Weighted clusters for the mixed-field Ising antiferromagnet on a five-coordinated cubic net, J = (0.3, 1), g = 3.5, h = 1.2

Spins 1/2 with Pauli matrices X, Y, Z sit on an infinite five-coordinated cubic net. Its 3D cell has six sites (A1 to A6), and A6(0,1,1) is A6 shifted by (0,1,1) cells. Each cell's 15 bonds form two symmetry classes:
class 1, J₁ = 0.3: A1–A3, A2–A4, A5–A6(0,1,1) (making dimers)
class 2, J₂ = 1: A1–A2, A1–A4(1,1,0), A1–A5(1,0,0), A1–A6(1,1,1), A2–A3, A2–A5, A2–A6, A3–A4(1,1,0), A3–A5(0,0,−1), A3–A6(0,1,0), A4–A5, A4–A6 (making a connected net)
H = Σ J ZᵢZⱼ − h Σ Xᵢ − g Σ Zᵢ counts each bond once, with g = 3.5 and h = 1.2. Bound the ground-state energy per site, e.

Bounds are rounded outwards (lower ones down, upper ones up). Unless stated otherwise, gaps and percentages come from the printed numbers.

Let z₁, z₂ be the means of ⟨ZZ⟩ over each class, x that of ⟨X⟩ over the sites and m that of ⟨Z⟩ over the sites. Then e = 0.15 z₁ + 2z₂ − 1.2 x − 3.5 m. A site's X term anticommutes with its half of its bonds plus its Z term, of norm 5.65. Their squares add, so e ≥ −√(1.2² + 5.65²) ≥ −5.7761.

Any state bounds e from above. These repeat a unit along the given cell vectors, perhaps with commuting or disjoint gates on top, so that interval arithmetic can evaluate them on the infinite lattice.
optimized unit | repeated by | e ≤
twelve unentangled spins | (1,1,0) (1,0,1) (0,1,1) | −2.3979
twelve spins with 30 commuting gates exp(−iθSᶻSᶻ), one a bond, in local axes | (1,1,0) (1,0,1) (0,1,1) | −2.4204
two 12-site clusters | (1,2,1) (1,0,1) (1,0,−1) | −2.4123
one 12-site cluster joined by three 4-site gates | (1,1,0) (1,0,1) (0,1,1) | −2.4277

For Anderson's cluster bound, spread one cell's total couplings, 0.9 for z₁, 12 for z₂, −7.2 for x and −21 for m, over the matching terms in a cluster, to make an operator W. Averaged over its symmetry copies, ⟨W⟩ = 6e in the ground state, so e ≥ λ/6 for its lowest eigenvalue λ. The weights can be tuned, and other terms added with weights that cancel over equivalent places, since neither changes that average. These are six of 50 clusters tried with tuned weights, each the best trade-off of bound and simplicity in its size range, except IV, picked as a weaker contrast:
I, A1 with four of its five neighbours: A1, A5(1,0,0), A6(1,1,1), A2, A4(1,1,0)
II, A1 with its five neighbours: A1, A3, A2, A4(1,1,0), A5(1,0,0), A6(1,1,1)
III, a class-1 bond with its six neighbours: A1, A3, A2, A4(1,1,0), A5(1,0,0), A5(0,0,−1), A6(0,1,0), A6(1,1,1)
IV, a class-1 bond with four of its six neighbours and two further sites: A1, A3, A5(1,0,0), A5(0,0,−1), A6(0,1,0), A6(1,1,1), A1(−1,0,−1), A3(1,0,1)
V, A1 with its five neighbours and five further sites: A1, A3, A5(1,0,0), A6(1,1,1), A3(1,0,1), A2, A4(1,1,0), A2(1,0,0), A4(1,0,0), A2(1,1,1), A4(1,1,1)
VI, A1 with its five neighbours and seven further sites: A1, A3, A5(1,0,0), A6(1,1,1), A3(1,0,1), A2, A4(1,1,0), A2(1,0,1), A4(2,1,1), A2(1,0,0), A4(1,0,0), A2(1,1,1), A4(1,1,1)

The table has certified lower bounds on e, with the number of free weights in brackets. The gap is from a row's best bound to the best trial state's energy, relative to that energy's magnitude, 2.4277.
cluster | sites | bonds by class | equal weights | tuned weights | added pair terms | added three-site terms | gap | seconds
I | 5 | 1+4 | −4.0750 | −2.4943 (5) | −2.4792 (9) | none free | 2.1% | 0.1
II | 6 | 2+6 | −3.3322 | −2.4751 (9) | −2.4712 (21) | −2.4707 (45) | 1.8% | 0.4
III | 8 | 3+8 | −3.7392 | −2.4675 (6) | −2.4625 (13) | −2.4619 (23) | 1.4% | 0.9
IV | 8 | 3+8 | −2.5422 | −2.5214 (6) | −2.4991 (14) | −2.4987 (28) | 2.9% | 0.6
V | 11 | 4+12 | −3.1500 | −2.4554 (16) | −2.4468 (60) | not run | 0.79% | 31
VI | 13 | 4+14 | −2.9819 | −2.4511 (19) | not run | not run | 0.96% | 22
On V, tuned weights close 96% of the gap from −3.1500 and added pair terms 1.2%. The 6 sites of II beat the 8 of IV by 0.028.

Number the sites of III from 1 to 8. Each row's terms share its weight evenly.
for | terms | equal weight | mean in a ground state of that W | tuned weight
z₁ | 1–2 | 0.3 | 0.910 | 0.48
z₁ | 5–8, 6–7 | 0.6 | 0.944 | 0.42
z₂ | 1–3, 1–4, 2–3, 2–4 | 6 | −0.942 | 7.12
z₂ | 1–5, 1–8, 2–6, 2–7 | 6 | −0.929 | 4.88
x | 1, 2 | −1.8 | 0.297 | −4.66
x | 3, 4 | −1.8 | 0.164 | −2.26
x | 5, 6, 7, 8 | −3.6 | 0.235 | −0.28
m | 1, 2 | −5.25 | −0.954 | −11.15
m | 3, 4 | −5.25 | 0.986 | −6.14
m | 5, 6, 7, 8 | −10.5 | 0.972 | −3.71
Equal weights let m be −0.954 on site 1 but 0.986 on the equivalent site 3. Tuning gives these two terms the weights −5.6 and −3.1, and both means become 0.429 in a mixture of the tuned W's lowest states. With these rounded weights, interval Cholesky factorization proves W ≥ −14.8059, so e ≥ −2.4677. The table's −2.4675 comes from a separate certificate, with the weights tuned to seven decimals.

That optimum still tells apart operators that the lattice makes equivalent. Added terms equalize the sets (a), (b) and (c) in turn, each the best of up to four tried, using three of the seven further free weights.
set | added terms | mean just before its turn | weight
(a) | Y₁Y₃, Y₁Y₄, Y₂Y₄, Y₂Y₃ | 0.153 | −0.76
(a) | Y₁Y₅, Y₁Y₈, Y₂Y₆, Y₂Y₇ | 0.178 | 0.76
(b) | X₁Z₂, Z₁X₂ | 0.198 | 0.47
(b) | X₅Z₈, X₆Z₇, Z₆X₇, Z₅X₈ | 0.164 | −0.47
(c) | X₁X₃, X₁X₄, X₂X₄, X₂X₃ | 0.472 | −1.2
(c) | X₁X₅, X₁X₈, X₂X₆, X₂X₇ | 0.483 | 1.2
The ten earlier weights are now 0.19, 0.71, 4.04, 7.96, −5.45, −0.4, −1.35, −11.59, −3.77, −5.64. With this rounding, W ≥ −14.7811, so e ≥ −2.4636, a gain of 0.0041. With unrounded weights, the three steps bring 47%, 26% and 27% of the gain. The table's −2.4625 comes from a separate certificate, with all 13 free weights tuned to seven decimals.

The best lower bound is the table's entry for V with added pair terms, whose certificate isn't printed. So −2.4468 ≤ e ≤ −2.4277, which is 0.0298 to 0.0489 below the unentangled state's −2.3979. Diagonalizing 12 sites with periods (1,1,0) (1,0,1) (0,1,1) gives an uncertified −2.4412.
uncertified mean | optimum of cluster V | best trial state | difference × coefficient in e
z₁ | 0.3439 | 0.3597 | 0.0024
z₂ | −0.0635 | −0.0932 | −0.0594
x | 0.7133 | 0.6893 | 0.0288
m | 0.4330 | 0.4195 | 0.0473
The last column adds up to 0.0191, which is cluster V's gap.

Retuning cluster V, without added terms, at other values of g gives these bounds, beside its uncertified means:
g | e ≥ | z₁ | z₂ | x | m
0.5 | −2.0511 | 0.88 | −0.88 | 0.34 | 0.01
1.5 | −2.0821 | 0.83 | −0.83 | 0.39 | 0.05
2.5 | −2.1755 | 0.65 | −0.64 | 0.51 | 0.15
4.5 | −3.0185 | 0.44 | 0.39 | 0.69 | 0.67
5.5 | −3.7713 | 0.67 | 0.66 | 0.56 | 0.82
7.5 | −5.5614 | 0.89 | 0.89 | 0.33 | 0.94
Used as a trial state at another g, the original ground state has energy e + (−m)(g − 3.5), which can't be below that row's bound. Since e ≤ −2.4277, g = 4.5 gives m ≤ (−3.0185 + 2.4277)/(−1) ≤ 0.591 and g = 2.5 gives m ≥ (−2.1755 + 2.4277)/1 ≥ 0.252.